A quantum Hall bilayer at total filling 2/5 of the n = 3 Landau level, with bare Coulomb repulsion

Spin-polarized electrons, half in each of two infinite planes, are confined to the n = 3 Landau level, at total filling ν = 2/5, with no tunnelling. Lengths are in magnetic lengths ℓ, and energies in e²/ℓ. The pair potential is v(r) = 1/r, with transform v̂(k) = 2π/k. The level's form factor is F = 1 − (3/2)x + (3/8)x² − (1/48)x³, with x = k². Between the layers it is v_o = v(√(r² + d²)), for separations d = 0.3, 0.8 and 2. We bound ε, the least interaction energy per particle less the uniform mean field, in this projected model.

Bounds are rounded outwards: lower ones and their terms down, and upper ones (the trial states' energies) up. Gaps and percentages come from the printed numbers.

A particle has on average aₘ ≥ 0 partners of relative angular momentum m in its own layer, and bₘ ≥ 0 in the other. The guiding centres Rⱼ have three nonnegative structure factors s = ⟨|Σⱼσⱼ exp(ik·Rⱼ)|²⟩/N, averaged over angles. In s₊, σ = 1 and the mean density's peak is removed; in s₋, σ = ±1 by layer; and in sₓ, σ flips the layer. With [f] = ∫s f exp(−x/2) dx, x = k² and Laguerre's Lₘ(x),

aₘ = 2/5 − 2(−1)ᵐ + ([Lₘ]₊ + [Lₘ]₋)/2, bₘ = 2/5 + ([Lₘ]₊ − [Lₘ]₋)/2, [Lₘ]ₓ = (−1)ᵐ(2 − bₘ).

The last relation holds because swapping a pair's labels is, by the statistics, swapping its positions. Likewise aₘ = 0 for even m. With U_± = F²(v̂ ± v̂_o)/(8π), ε = ε₀ + ([U₊]₊ + [U₋]₋)/2, where ε₀ = −½∫(U₊ + U₋) exp(−x/2) dx = −0.35984, rounded down. Since s ≥ 0, any W ≤ U has [W] ≤ [U], and any Y ≥ 0 has [Y] ≥ 0. A certificate is a W whose moment the constraints bound from below. Interval arithmetic proves each inequality for all x > 0.

d = 0.3.
W₊ = 0.033L₀ − 0.00005L₁ + 0.0199L₂ + 0.0009L₃ + 0.01545L₄ + 0.006L₅ + 0.0273L₆ + 0.005L₇ = 0.1075 − 0.33305x + 0.6898x²/2 − 0.8437x³/6 + 0.62995x⁴/24 − 0.2748x⁵/120 + 0.0623x⁶/720 − 0.005x⁷/5040 ≤ U₊
W₋ = 0.0172L₀ + 0.00005L₁ + 0.0091L₂ + 0.001L₃ + 0.00925L₄ + 0.0024L₅ + 0.0147L₆ + 0.0017L₇ = 0.0554 − 0.17035x + 0.3478x²/2 − 0.4155x³/6 + 0.30125x⁴/24 − 0.1263x⁵/120 + 0.0266x⁶/720 − 0.0017x⁷/5040 ≤ U₋
Y = 0.0002L₀ − 0.0001L₁ + 0.0001L₂ − 0.0001L₃ + 0.0001L₄ − 0.0001L₇ = 0.0001 + 0.0005x − 0.0017x²/2 + 0.0032x³/6 − 0.0034x⁴/24 + 0.0021x⁵/120 − 0.0007x⁶/720 + 0.0001x⁷/5040 ≥ 0

x | 0.5 | 0.8 | 1 | 1.8 | 3.7 | 4.8 | 6.1 | 9.5
U₊ | 0.0744 | 0.0004 | 0.0093 | 0.1144 | 0.0451 | 0.0032 | 0.1727 | 0.8454
W₊ | 0.0112 | −0.0002 | 0.0028 | 0.0406 | 0.0181 | 0.0028 | 0.1397 | 0.7825
U₋ | 0.0079 | 0.0001 | 0.0014 | 0.0227 | 0.0127 | 0.0010 | 0.0612 | 0.3652
W₋ | 0.0058 | −0.0002 | 0.0012 | 0.0215 | 0.0123 | −0.0007 | 0.0561 | 0.3574
Y | 0.0002 | 0.0002 | 0.0002 | 0.0002 | 0.0006 | 0.0006 | 0.0004 | 0.0095

So [W₊]₊ + [W₋]₋ − [Y]ₓ = 0.2564 − 0.215ν + 0.016b₀ + 0.0109b₂ + 0.0019a₃ + 0.0063b₄ + 0.0084a₅ + 0.0036b₅ + 0.0126b₆ + 0.0067a₇ + 0.0034b₇, and ε ≥ −0.35984 + 0.08520 = −0.27464.

d = 0.8.
W₊ = (1/32)L₀ − 0.00005L₁ + 0.01575L₂ + 0.00275L₃ + 0.0151L₄ + 0.0071L₅ + 0.0235L₆ + 0.0043L₇ = 0.0997 − 0.3067x + 0.6284x²/2 − 0.75465x³/6 + 0.5536x⁴/24 − 0.2384x⁵/120 + 0.0536x⁶/720 − 0.0043x⁷/5040 ≤ U₊
W₋ = 0.02975L₀ + 0.00005L₁ + 0.01355L₂ + 0.00285L₃ + 0.0149L₄ + 0.007L₅ + 0.0223L₆ + 0.0044L₇ = 0.0948 − 0.2949x + 0.6084x²/2 − 0.73245x³/6 + 0.5384x⁴/24 − 0.2332x⁵/120 + 0.0531x⁶/720 − 0.0044x⁷/5040 ≤ U₋
Y = 0.0002L₀ − 0.0001L₁ + 0.0002L₂ − 0.0001L₃ + 0.0001L₄ − 0.0001L₇ = 0.0002 + 0.0003x − 0.0016x²/2 + 0.0032x³/6 − 0.0034x⁴/24 + 0.0021x⁵/120 − 0.0007x⁶/720 + 0.0001x⁷/5040 ≥ 0

x | 0.5 | 0.8 | 0.9 | 2 | 3.7 | 4.5 | 5.9 | 9.7
U₊ | 0.0645 | 0.0004 | 0.0015 | 0.1039 | 0.0351 | 0.0004 | 0.1007 | 0.6429
W₊ | 0.0106 | −0.0002 | 0.0005 | 0.0470 | 0.0238 | −0.00004 | 0.0713 | 0.6187
U₋ | 0.0178 | 0.0001 | 0.0005 | 0.0532 | 0.0227 | 0.0003 | 0.0755 | 0.5446
W₋ | 0.0095 | −0.0004 | 0.0004 | 0.0466 | 0.0224 | −0.0034 | 0.0559 | 0.5398
Y | 0.0002 | 0.0001 | 0.0001 | 0.0001 | 0.0007 | 0.0008 | 0.0010 | 0.0137

So [W₊]₊ + [W₋]₋ − [Y]ₓ = 0.2738 − 0.1994ν + 0.0017b₀ + 0.0024b₂ + 0.0056a₃ + 0.0003b₄ + 0.0141a₅ + 0.0001b₅ + 0.0012b₆ + 0.0087a₇, and ε ≥ −0.35984 + 0.09702 = −0.26282.

d = 2.
W₊ = 0.0334L₀ + 0.01505L₂ + 0.0037L₃ + 0.0162L₄ + 0.00845L₅ + 0.02395L₆ + 0.005L₇ = 0.10575 − 0.32695x + 0.6721x²/2 − 0.807x³/6 + 0.5927x⁴/24 − 0.25715x⁵/120 + 0.05895x⁶/720 − 0.005x⁷/5040 ≤ U₊
W₋ = 0.0334L₀ + 0.01495L₂ + 0.0037L₃ + 0.0162L₄ + 0.00845L₅ + 0.02395L₆ + 0.005L₇ = 0.10565 − 0.32675x + 0.672x²/2 − 0.807x³/6 + 0.5927x⁴/24 − 0.25715x⁵/120 + 0.05895x⁶/720 − 0.005x⁷/5040 ≤ U₋
Y = 0.0001L₀ ≥ 0

x | 0.5 | 0.8 | 0.9 | 1.5 | 2 | 4.1 | 7.1 | 9.8
U₊ | 0.05115 | 0.00028 | 0.00114 | 0.05036 | 0.08321 | 0.01000 | 0.3045 | 0.5862
W₊ | 0.01095 | −0.00017 | 0.00063 | 0.02717 | 0.05172 | 0.00973 | 0.2647 | 0.5854
U₋ | 0.03114 | 0.00020 | 0.00085 | 0.04236 | 0.07392 | 0.00965 | 0.3016 | 0.5840
W₋ | 0.01094 | −0.00014 | 0.00067 | 0.02725 | 0.05182 | 0.00960 | 0.2635 | 0.5824
Y | 0.00010 | 0.00010 | 0.00010 | 0.00010 | 0.00010 | 0.00010 | 0.00010 | 0.00010

So [W₊]₊ + [W₋]₋ − [Y]ₓ = 0.2854 − 0.2115ν + 0.0001b₀ + 0.0001b₂ + 0.0074a₃ + 0.0169a₅ + 0.01a₇, and ε ≥ −0.35984 + 0.10040 = −0.25944.

Upper bounds come from Hartree–Fock states. In a coherent one every electron is in the layers' even superposition, and in a staggered one each layer has its own shifted copy of the pattern.

State | d = 0.3 | d = 0.8 | d = 2
coherent uniform occupation | −0.1244 | −0.1115 | −0.0998
coherent stripes | −0.2405 (period 7.2) | −0.2210 (period 7.1) | −0.1972 (period 7.2)
coherent triangular Wigner crystal | −0.2224 | −0.2074 | −0.1874
coherent triangular crystal of 2-particle bubbles | −0.2249 | −0.2090 | −0.1886
coherent triangular crystal of 3-particle bubbles | −0.2408 | −0.2217 | −0.1982
coherent triangular crystal of 4-particle bubbles | −0.2430 | −0.2235 | −0.1996
coherent triangular crystal of 5-particle bubbles | −0.2349 | −0.2163 | −0.1941
staggered stripes | −0.2354 (period 14.1) | −0.2113 (period 6.9) | −0.2121 (period 7)
staggered triangular Wigner crystal | −0.2182 | −0.2144 | −0.2109
staggered square Wigner crystal | −0.2149 | −0.2141 | −0.2128
staggered square crystal of 2-particle bubbles | −0.2271 | −0.2270 | −0.2264

Optimized lower bounds follow, first from the pair constraints up to a given m, and last with one group of them left out.

Constraints | d = 0.3 | d = 0.8 | d = 2 | Time
s ≥ 0 alone | −0.3599 | −0.3599 | −0.3599 | –
m ≤ 1 | −0.3599 | −0.3599 | −0.3599 | 0.1 s
m ≤ 3 | −0.3599 | −0.3599 | −0.3599 | 0.1 s
m ≤ 5 | −0.3599 | −0.3599 | −0.3599 | 0.1 s
m ≤ 7 | −0.2730 | −0.2614 | −0.2591 | 0.2 s
m ≤ 11 | −0.2712 | −0.2559 | −0.2491 | 0.5 s
m ≤ 15 | −0.2708 | −0.2557 | −0.2490 | 0.7 s
m ≤ 19 | −0.2708 | −0.2555 | −0.2489 | 0.8 s
m ≤ 19 without the statistics' zeros | −0.2710 | −0.2555 | −0.2491 | –
m ≤ 18 without aₘ ≥ 0 | −0.2814 | −0.2766 | −0.2762 | –
m ≤ 19 without bₘ ≥ 0 | −0.2891 | −0.2586 | −0.2493 | –
m ≤ 19 without sₓ ≥ 0 | −0.2708 | −0.2555 | −0.2489 | –

With gaps relative to the best trial energy:
At d = 0.3, −0.2708 ≤ ε ≤ −0.2430 (11%).
At d = 0.8, −0.2555 ≤ ε ≤ −0.2270 (13%).
At d = 2, −0.2489 ≤ ε ≤ −0.2264 (9.9%).

The first amplitudes at the relaxations' optima are uncertified, and 0 means under 0.0005.

m | 0 | 1 | 2 | 3 | 4 | 5 | 6 | 7
pseudopotential Vₘ in a layer | 0.447 | 0.325 | 0.333 | 0.288 | 0.297 | 0.264 | 0.281 | 0.226
d = 0.3, Vₘ across | 0.405 | 0.320 | 0.309 | 0.282 | 0.275 | 0.257 | 0.249 | 0.221
d = 0.3, aₘ | 0 | 0.61 | 0 | 0 | 0 | 0 | 0 | 0
d = 0.3, bₘ | 0 | 1.37 | 0 | 0.97 | 0 | 0 | 0 | 0
d = 0.8, Vₘ across | 0.351 | 0.301 | 0.282 | 0.264 | 0.251 | 0.237 | 0.223 | 0.207
d = 0.8, aₘ | 0 | 0.62 | 0 | 0 | 0 | 0 | 0 | 0
d = 0.8, bₘ | 0 | 1.02 | 0 | 1.53 | 0 | 0 | 0 | 0
d = 2, Vₘ across | 0.266 | 0.246 | 0.231 | 0.219 | 0.208 | 0.198 | 0.188 | 0.179
d = 2, aₘ | 0 | 0.66 | 0 | 0 | 0 | 0 | 0 | 0
d = 2, bₘ | 0 | 1.37 | 0 | 0 | 0.96 | 0 | 0 | 0